The best shape of cluster for the Hubbard model with exchange on the edge-centred cubic lattice at n = 3/4

Spin-½ electrons move on an infinite three-dimensional lattice with sites A, B, C and D in each cell. Each cell's bonds, with the far end's cell offset in brackets, are A–B, A–C, A–D, B–A(1,0,0), C–A(0,1,0), D–A(0,0,1). Coordination numbers are 6 for A, and 2 for B, C and D.

  H = Σ_bonds [−t T_ij + J S_i·S_j] + Σ_sites U d_i,

with T_ij = Σ_σ (c†_iσ c_jσ + h.c.), n_i = n_i↑ + n_i↓, d_i = n_i↑ n_i↓ and S_i the spin at i. Here t = 1, J = 0.5 and U = 16. There are n = 3/4 electrons per site, or 3 per cell, and e is the ground-state energy per site.

Which of these clusters of five sites gives the highest lower bound on e? Sites are named by position, so B100 is site B of cell (1,0,0).
  (a) A000 B000 C000 A010 A100
  (b) A000 B000 C000 A010 B010
  (c) A000 B000 C000 D000 A001
  (d) B010 C100 A110 B110 C110

Bounds are rounded outwards (lower ones down, upper ones up). Gaps come from the printed numbers.

Averaging a ground state over the lattice's symmetries keeps its energy and gives equivalent terms equal means. The equivalent sites are B ~ C ~ D. So if a cluster operator h has the same total coefficient, for each type of term, as one cell of H − μ Σ n_i, then 4e − 3μ = ⟨h⟩, which is at least the lowest level λ of h over all sectors of particle number and Sᶻ. Each bound has its own best μ, and a cluster's means refer to a mixture of the lowest states of h with the right density. A cell has six bonds, so with the sites numbered as listed, equal weights are:
cluster | bonds | shape | weight of a bond | of a site (A, B)
(a) | 12 13 25 34 | path | 3/2 | 1/3, 3/2
(b) | 12 13 34 45 | path | 3/2 | 1/2, 1
(c) | 12 13 14 45 | tree | 3/2 | 1/2, 1
(d) | 13 23 34 35 | star | 3/2 | 1, 3/4

Upper bounds come from trial states. Uncorrelated sites, filled at random so as to minimize just the on-site terms, have energy 0. A Hartree–Fock state in a doubled cell (local spins up to 0.47, a net spin of 0.12 per site, densities that differ by up to 0.16 on equivalent sites) gives e ≤ −0.5533. Separate rods holding 5/6 of the bonds, in matrix-product states of bond dimension 120, give e ≤ −0.6368. A gap is the distance from a lower bound to −0.6368, relative to the energy 0.6368 gained over the uncorrelated sites.

Each bound is at its best μ. N lists the particle numbers in one optimal mixture, with uncertified probabilities.
cluster | equal weights | optimized weights | gap | N | seconds
(a) | −1.2909 | −1.2401 | 95% | 3 (0.14), 4 (0.86) | 0.2
(b) | −1.2963 | −1.2406 | 95% | 3 (0.23), 4 (0.77) | 0.2
(c) | −1.2198 | −1.1117 | 75% | 3 (0.26), 4 (0.74) | 0.3
(d) | −1.0085 | −1.0085 | 58% | 2 (0.11), 4 (0.89) | 0.1

Cluster (d) is best either way. Reweighting helps (c) most, by 0.1081.

The weights of (b), at μ = 0.48, round to
  h = −1.9(T_12 + T_45)/2 − 4.1(T_13 + T_34)/2 + 0.86(S_1·S_2 + S_4·S_5)/2 + 2.14(S_1·S_3 + S_3·S_4)/2 + 16(d_1 + d_4)/2 + 15.27(d_2 + d_5)/2 + 32.73 d_3 − 0.48(n_1 + n_4)/2 − 0.15(n_2 + n_5)/2 − 1.29 n_3.
With 0, 1, 2, … electrons the lowest levels are about 0.00, −3.81, −5.82, −6.404, −6.402, −5.36, 1.73, 9.41, 17.89, 28.37, 60.16. The proved minimum gives e ≥ [−6.4044 + 0.48 × 3]/4 = −1.2411. A separate certificate, not shown, has less rounded coefficients, and its own minimum over all particle numbers gives −1.2406.

The weights of (c), at μ = 0.96, round to
  h = −3.03(T_12 + T_13)/2 − 2.21 T_14 − 0.76 T_45 + 2.11(S_1·S_2 + S_1·S_3)/2 + 0.94 S_1·S_4 − 0.05 S_4·S_5 + 14.4 d_1 + 1.6 d_5 + 23.93(d_2 + d_3)/2 + 24.07 d_4 − 0.9 n_1 − 0.06 n_5 − 1.3(n_2 + n_3)/2 − 1.58 n_4.
The levels are about 0.00, −4.18, −6.76, −7.324, −7.328, −6.89, −5.05, 5.84, 17.58, 33.27, 56.32. The proved minimum gives e ≥ [−7.3281 + 0.96 × 3]/4 ≥ −1.1121. A separate certificate with less rounded coefficients gives −1.1117.

For (d) the weights, at μ = 0.44, round to
  h = −6(T_13 + T_23 + T_34 + T_35)/4 + 3(S_1·S_3 + S_2·S_3 + S_3·S_4 + S_3·S_5)/4 + 16 d_3 + 48(d_1 + d_2 + d_4 + d_5)/4 − 0.44 n_3 − 1.32(n_1 + n_2 + n_4 + n_5)/4.
The levels are about 0.00, −3.39, −5.356, −5.326, −5.354, −4.34, 6.79, 18.17, 29.54, 43.29, 60.48. The proved minimum gives e ≥ [−5.3560 + 0.44 × 3]/4 = −1.0090. A separate certificate with less rounded coefficients gives −1.0085.

The gap 0.3717 of (d) splits among the terms of H by the difference of their uncertified means:
term | coefficient per site | mean in the bound | in the best trial state | part of the gap
T_ij | −1.5 | 0.70960 | 0.43334 | 0.4144
d_i on A | 4 | 0.02269 | 0.01064 | −0.0482
d_i on B, C and D | 12 | 0.00432 | 0.00193 | −0.0287
S_i·S_j | 0.75 | −0.11563 | −0.07024 | 0.0340
These approximate parts add up to 0.3715.

Two shapes can share H, each adding its own λ. Pairing (d) with (a), (b) or (c) gains nothing at this precision.

Result: −1.0085 ≤ e ≤ −0.6368, a gap of 58%. The lower bound comes from the separate certificate for cluster (d). The best mean-field energy found, −0.5533, is too high by 0.0835 to 0.4552.

With U and J tripled, the optimized bounds become (a) −1.4461, (b) −1.4410, (c) −1.2737 and (d) −1.0950, so the lead is unchanged.